Two-dimensional H⁻ in a trap, odd under reflection: a lower bound from the local energy, built term by term

Electrons 1 and 2 move in the xy plane around a fixed nucleus of charge 1. Their distances from it are a and b, and from each other u, and ∇ acts on the coordinates of both. A harmonic trap of frequency 0.25 pulls both towards the nucleus. E is the lowest level with orbital angular momentum 0 whose spatial wave function is odd under y → −y. In atomic units
  H = −∇²/2 + V, with V = −1/a − 1/b + 1/u + a²/32 + b²/32.
A large variational calculation gives E ≈ 0.331438 (computed). The task is to prove a lower bound without a basis set.

The configurations are |a − b| ≤ u ≤ a + b. The cosines of the triangle's angles at 1, 2 and the nucleus are c₁ = (a² + u² − b²)/(2au), c₂ = (b² + u² − a²)/(2bu) and c = (a² + b² − u²)/(2ab). The Cartesian coordinates x₁, y₁, x₂, y₂ are measured from the nucleus. The lowest state is unique and has no nodes beyond those that its symmetry forces, so it is χ times a function of a, b and u that is symmetric in a and b, where χ = x₁y₂ − y₁x₂. As ∇²χ = 0, ∇²(χf) = χΔf, where Δf = ∇²f + 2∇χ·∇f/χ. Then
  |∇a|² = 1, |∇b|² = 1, |∇u|² = 2, ∇a·∇b = 0, ∇a·∇u = c₁, ∇b·∇u = c₂, Δa = 3/a, Δb = 3/b, Δu = 6/u.

The local energy of φ = χ exp(−S) is
  W = Hφ/φ = V + ΔS/2 − |∇S|²/2.
For any state ψ of this form, integration by parts gives ⟨ψ|H − W|ψ⟩ = ∫|∇ψ − ψ∇φ/φ|²/2 ≥ 0, so E ≥ inf W (Barta's inequality). Here S must be finite inside the region. It may have cusps, but no kink across a surface, which would add a delta function to W. W is concave in the coefficients of S, so optimizing them is a convex problem with one constraint for each configuration, and only a few constraints are active. Adding a multiple of f to S changes W at the rate Δf/2 − ∇S·∇f. It can raise the best bound by at most its coefficient times the sum of these rates, weighted by the active constraints' Lagrange multipliers. Limits are for ε → 0⁺. Where W diverges, the constraint is that its leading coefficient is not negative, and the rates are those of that coefficient. The rates use the printed coefficients. Multipliers and optimized values are only computed. The multipliers add up to 1, apart from those where W diverges, and negligible ones are left out. “Proved” means that W ≥ the bound, with its denominators cleared, was verified rigorously for all configurations by Bernstein subdivision. Proved bounds are rounded down, and the gaps and their percentages come from the bounds and E as printed.

Start with S = α(a + b) + βu + γ(a² + b²), for which
  W = (3α − 2)/(2a) + (3α − 2)/(2b) + (3β + 1)/u + 8γ − β² + a²/32 + b²/32 − (α + 2γa)²/2 − (α + 2γb)²/2 − βc₁(α + 2γa) − βc₂(α + 2γb).
With γ = 0.06, β = −0.12 and α = 0.67, E ≥ 0.258 is proved, which leaves a gap of 0.073 to the computed E.
At the optimum, the active constraints are:
  (1) a = 2.36, b = 2.36, u = 3.6 (99° apart as seen from the nucleus): multiplier 0.71
  (2) a = 3.31, b = 0.59, u = 2.72 (in line on the same side of the nucleus): multiplier 0.29
Constraint (1) lies on a = b, where
  W = −β²(4b² − u²)/(4b²) + (3α − 2)/b + (3β + 1)/u + 8γ + b²/16 − (α + 0.5βu/b + 2γb)².

Each new term comes from a scan of simple ones, with constants sized from the variational wave function. Every candidate in turn is added, with all the coefficients roughly optimized, and one is picked by how much of the gap it closes, with a penalty for a long Δf. The other candidates shown are sampled afterwards, favouring those that gain, but leaving out any that beat it or nearly tie. Pairs of the candidates shown are tried too, though some may be skipped. A pair is kept only if it looks clearly better than those tried that include the term picked and have no tiny coefficient. The search also tries dropping a term that it added earlier, or changing any constant in it. These tries are reported only when they are adopted.

Round 1. About 100 candidates are tried for a term δf, including these:
  f = a²/(5 + a) + b²/(5 + b), Δf = 8/(5 + a) − 7a/(5 + a)² + 2a²/(5 + a)³ + 8/(5 + b) − 7b/(5 + b)² + 2b²/(5 + b)³.
  f = ln(10 + a + b), Δf = 3/(a(10 + a + b)) + 3/(b(10 + a + b)) − 2/(10 + a + b)².
  f = ln(10 + a² + b²), Δf = 16/(10 + a² + b²) − 4a²/(10 + a² + b²)² − 4b²/(10 + a² + b²)².
  f = (a − b)²/(2 + a + b)², Δf = 6(a − b)/(a(2 + a + b)²) − 6(a − b)/(b(2 + a + b)²) + 4/(2 + a + b)² − 6(a − b)²/(a(2 + a + b)³) − 6(a − b)²/(b(2 + a + b)³) + 12(a − b)²/(2 + a + b)⁴.
With all the coefficients optimized again:
  f | rates at (1), (2) | weighted sum | best δ | bound
  a²/(5 + a) + b²/(5 + b) | −0.12, 0.21 | −0.024 | −0.37 | 0.268
  ln(10 + a + b) | −0.035, 0.080 | −0.0017 | no gain (meaning under about 1% of what is left to gain)
  ln(10 + a² + b²) | −0.056, −0.016 | −0.044 | −0.63 | 0.291
  (a − b)²/(2 + a + b)² | 0.044, −0.33 | −0.064 | −0.046 | 0.263
Keep ln(10 + a² + b²), so that S = α(a + b) + βu + γ(a² + b²) + δ ln(10 + a² + b²).
With δ = −0.6, γ = 0.09, β = −0.12 and α = 0.671, E ≥ 0.289 is proved, which leaves a gap of 0.042.
At the optimum, the active constraints are:
  (1) a = 1.67, b = 1.67, u = 3.12 (138° apart as seen from the nucleus): multiplier 0.46
  (2) a = 3.16, b = 3.16, u = 3.76 (73° apart as seen from the nucleus): multiplier 0.31
  (3) a = 3.26, b = 0.68, u = 2.58 (in line on the same side of the nucleus): multiplier 0.23
Constraint (3) lies on a = b + ℓ, u = ℓ for some ℓ, where
  W = (3α − 2)/(2b) + (3β + 1)/ℓ + (b + ℓ)²/32 + 8γ + b²/32 + 8δ/(10 + 2b² + 2bℓ + ℓ²) − 2δ(b + ℓ)²/(10 + 2b² + 2bℓ + ℓ²)² − 2δb²/(10 + 2b² + 2bℓ + ℓ²)² + (3α − 2)/(2(b + ℓ)) − (α + β + 2γ(b + ℓ) + 2δ(b + ℓ)/(10 + 2b² + 2bℓ + ℓ²))²/2 − (α − β + 2γb + 2δb/(10 + 2b² + 2bℓ + ℓ²))²/2.

Round 2. About 100 candidates are tried for a term ηf, including these:
  f = b²/(2 + a + u)² + a²/(2 + b + u)².
  f = ln(100 + a² + b² + u²), Δf = 4(800 + 7a² + 7b² + 4u²)/(100 + a² + b² + u²)².
  f = u²/(a + b), Δf = 16/(a + b) − 3u²/(a(a + b)²) − 3u²/(b(a + b)²) − 4u(c₁ + c₂)/(a + b)² + 4u²/(a + b)³.
  f = ln(10 + (a − u)²) + ln(10 + (b − u)²).
  f = ln(1 + (a − u)²) + ln(1 + (b − u)²).
  f = u²/(10 + u), Δf = 16/(10 + u) − 14u/(10 + u)² + 4u²/(10 + u)³.
  f = (a − b)²/(10 + a + b)², Δf = 6(a − b)/(a(10 + a + b)²) − 6(a − b)/(b(10 + a + b)²) + 4/(10 + a + b)² − 6(a − b)²/(a(10 + a + b)³) − 6(a − b)²/(b(10 + a + b)³) + 12(a − b)²/(10 + a + b)⁴.
With all the coefficients optimized again:
  f | rates at (1), (2), (3) | weighted sum | best η | bound
  b²/(2 + a + u)² + a²/(2 + b + u)² | 0.073, 0.0016, −0.43 | −0.065 | −0.064 | 0.294
  ln(100 + a² + b² + u²) | 0.017, −0.048, 0.064 | 0.0077 | 1.0 | 0.297
  u²/(a + b) | −0.91, 0.26, 1.8 | 0.076 | no gain
  ln(10 + (a − u)²) + ln(10 + (b − u)²) | −0.14, 0.39, −0.014 | 0.053 | no gain
  ln(1 + (a − u)²) + ln(1 + (b − u)²) | −1.3, 1.7, −2.0 | −0.53 | no gain
  u²/(10 + u) | −0.068, −0.059, 0.50 | 0.065 | 0.15 | 0.298
  (a − b)²/(10 + a + b)² | 0.011, 0.0075, −0.041 | −0.0020 | −0.27 | 0.291
Keep u²/(10 + u), so that S = α(a + b) + βu + γ(a² + b²) + δ ln(10 + a² + b²) + ηu²/(10 + u).
With η = 0.15, δ = −0.7, γ = 0.09, β = −0.193 and α = 0.69, E ≥ 0.296 is proved, which leaves a gap of 0.035.
At the optimum, the active constraints are:
  (1) a = 1.73, b = 1.73, u = 3.46 (in line on opposite sides of the nucleus): multiplier 0.38
  (2) a = 2.86, b = 0.75, u = 2.11 (in line on the same side of the nucleus): multiplier 0.32
  (3) a = 3.25, b = 3.25, u = 4.81 (95° apart as seen from the nucleus): multiplier 0.3
Constraint (1) lies on a = 0.5u, b = 0.5u, where
  W = 3(2α + β − 1)/u + 8γ + u²/64 + 8η/(10 + u) − 7ηu/(10 + u)² + 2ηu²/(10 + u)³ + 8δ/(10 + 0.5u²) − δu²/(10 + 0.5u²)² − (α + β + γu + 2ηu/(10 + u) − ηu²/(10 + u)² + δu/(10 + 0.5u²))².

Round 3. About 90 candidates are tried for a term ζf, including these:
  f = b/(2 + a + u) + a/(2 + b + u).
  f = b²/(2 + a + u)² + a²/(2 + b + u)².
  f = u²/(a + b).
  f = ab/(a + b), Δf = 3a/(b(a + b)) + 3b/(a(a + b)) − 5a/(a + b)² − 5b/(a + b)² + 4ab/(a + b)³.
  f = a²/(5 + a) + b²/(5 + b).
With all the coefficients optimized again:
  f | rates at (1), (2), (3) | weighted sum | best ζ | bound
  b/(2 + a + u) + a/(2 + b + u) | 0.077, −0.23, −0.012 | −0.048 | −0.062 | 0.300
  b²/(2 + a + u)² + a²/(2 + b + u)² | 0.068, −0.40, 0.012 | −0.099 | −0.19 | 0.309
  u²/(a + b) | −1.45, 2.22, −0.440 | 0.027 | no gain
  ab/(a + b) | −0.073, 0.48, −0.37 | 0.015 | 0.13 | 0.299
  a²/(5 + a) + b²/(5 + b) | 0.292, 0.256, −0.651 | −0.0024 | no gain
Keep b²/(2 + a + u)² + a²/(2 + b + u)², so that S = α(a + b) + βu + γ(a² + b²) + δ ln(10 + a² + b²) + ηu²/(10 + u) + ζ(b²/(2 + a + u)² + a²/(2 + b + u)²).
With ζ = −0.2, η = 0.25, δ = −0.5, γ = 0.087, β = −0.26 and α = 0.669, E ≥ 0.308 is proved, which leaves a gap of 0.023.
At the optimum, the active constraints are:
  (1) a = 2.83, b = 2.83, u = 4.3 (99° apart as seen from the nucleus): multiplier 0.57
  (2) a = 1.62, b = 1.62, u = 2.33 (92° apart as seen from the nucleus): multiplier 0.34
  (3) a = 1.9, b = 0.5, u = 1.4 (in line on the same side of the nucleus): multiplier 0.09
  (4) a = ε + ε², b = ε², u = ε (both at the nucleus, in line on the same side of the nucleus): ε²W → 3α/2 − 1, multiplier 0.085

Round 4. About 80 candidates are tried for a term κf, including these:
  f = ln(3 + a² + b²), Δf = 16/(3 + a² + b²) − 4a²/(3 + a² + b²)² − 4b²/(3 + a² + b²)².
  f = ln(10 + a² + b² + u²), Δf = 4(80 + 7a² + 7b² + 4u²)/(10 + a² + b² + u²)².
  f = a²/(5 + a) + b²/(5 + b).
  f = (a − u)/(2 + a + u) + (b − u)/(2 + b + u).
With all the coefficients optimized again:
  f | rates at (1), (2), (3), (4) | weighted sum | best κ | bound
  ln(3 + a² + b²) | −0.233, 0.255, 0.517, 0 | 0.00042 | no gain
  ln(10 + a² + b² + u²) | −0.23, 0.23, 0.76, 0 | 0.016 | 0.092 | 0.3098
  a²/(5 + a) + b²/(5 + b) | −0.39, 0.36, 0.66, 0 | −0.041 | −0.35 | 0.3202
  (a − u)/(2 + a + u) + (b − u)/(2 + b + u) | 0.018, −0.018, −0.19, 0.75 | 0.051 | no gain
Keep a²/(5 + a) + b²/(5 + b), so that S = α(a + b) + βu + γ(a² + b²) + δ ln(10 + a² + b²) + ηu²/(10 + u) + ζ(b²/(2 + a + u)² + a²/(2 + b + u)²) + κ(a²/(5 + a) + b²/(5 + b)).
With κ = −0.35, ζ = −0.3, η = 0.23, δ = −0.14, γ = 0.111, β = −0.247 and α = 0.667, E ≥ 0.3198 is proved, which leaves a gap of 0.012.
At the optimum, the active constraints are:
  (1) a = 2.72, b = 1.22, u = 2.68 (75° apart as seen from the nucleus): multiplier 0.69
  (2) a = 1.4, b = 1.4, u = 2.1 (97° apart as seen from the nucleus): multiplier 0.12
  (3) a = 3.65, b = 3.65, u = 7.3 (in line on opposite sides of the nucleus): multiplier 0.11
  (4) a = 3.5, b = 3.5, u = 6.4 (132° apart as seen from the nucleus): multiplier 0.08
  (5) a = ε + ε², b = ε², u = ε (both at the nucleus, in line on the same side of the nucleus): ε²W → 3α/2 − 1, multiplier 0.041

Round 5. Try other constants in the term u²/(10 + u), written as u²/(k + u):
  k = 2: 0.3144
  k = 5: 0.3222
  k = 30: 0.3159
  k = 50: 0.3146
Keep k = 5, so that S = α(a + b) + βu + γ(a² + b²) + δ ln(10 + a² + b²) + ηu²/(5 + u) + ζ(b²/(2 + a + u)² + a²/(2 + b + u)²) + κ(a²/(5 + a) + b²/(5 + b)).
With κ = −0.4, ζ = −0.28, η = 0.243, δ = −0.16, γ = 0.114, β = −0.3005 and α = 0.681, E ≥ 0.3217 is proved, which leaves a gap of 0.0097.
At the optimum, the active constraints are:
  (1) a = 3.73, b = 1.31, u = 3.41 (66° apart as seen from the nucleus): multiplier 0.37
  (2) a = 2.723, b = 2.7, u = 4.6 (116° apart as seen from the nucleus): multiplier 0.3
  (3) a = 1.5, b = 1.5, u = 2.4 (106° apart as seen from the nucleus): multiplier 0.3
  (4) a = 1.03, b = 0.32, u = 0.71 (in line on the same side of the nucleus): multiplier 0.03

Round 6. About 14 candidates are tried for a term νf, including these:
  f = ab, Δf = 3a/b + 3b/a.
  f = (a − u)/(2 + a + u) + (b − u)/(2 + b + u).
  f = b/(2 + a + u) + a/(2 + b + u).
  f = au/(2 + a + u)² + bu/(2 + b + u)².
With all the coefficients optimized again:
  f | rates at (1), (2), (3), (4) | weighted sum | best ν | bound
  ab | 0.28, −2.0, 0.95, 4.2 | −0.085 | no gain
  (a − u)/(2 + a + u) + (b − u)/(2 + b + u) | −0.0084, 0.051, 0.064, −0.86 | 0.0056 | 0.031 | 0.3223
  b/(2 + a + u) + a/(2 + b + u) | −0.063, 0.0088, 0.078, 0.28 | 0.011 | 0.093 | 0.3226
  au/(2 + a + u)² + bu/(2 + b + u)² | −0.019, −0.031, −0.012, 0.38 | −0.0085 | −0.52 | 0.3250
Keep au/(2 + a + u)² + bu/(2 + b + u)², so that S = α(a + b) + βu + γ(a² + b²) + δ ln(10 + a² + b²) + ηu²/(5 + u) + ζ(b²/(2 + a + u)² + a²/(2 + b + u)²) + κ(a²/(5 + a) + b²/(5 + b)) + ν(au/(2 + a + u)² + bu/(2 + b + u)²).
With ν = −0.52, κ = −0.4, ζ = −0.3, η = 0.18, δ = −0.19, γ = 0.113, β = −0.2594 and α = 0.7058, E ≥ 0.3247 is proved, which leaves a gap of 0.0067.

In all, S = 0.7058(a + b) − 0.2594u + 0.113(a² + b²) − 0.19 ln(10 + a² + b²) + 0.18u²/(5 + u) − 0.3(b²/(2 + a + u)² + a²/(2 + b + u)²) − 0.4(a²/(5 + a) + b²/(5 + b)) − 0.52(au/(2 + a + u)² + bu/(2 + b + u)²)
gives E ≥ 0.3247. The gap is 9.2% of the first one. Optimized, all the terms give 0.3250, and leaving out one that was added earlier would give:
  without ln(10 + a² + b²): 0.3188
  without u²/(5 + u): 0.3136
  without b²/(2 + a + u)² + a²/(2 + b + u)²: 0.300
  without a²/(5 + a) + b²/(5 + b): 0.308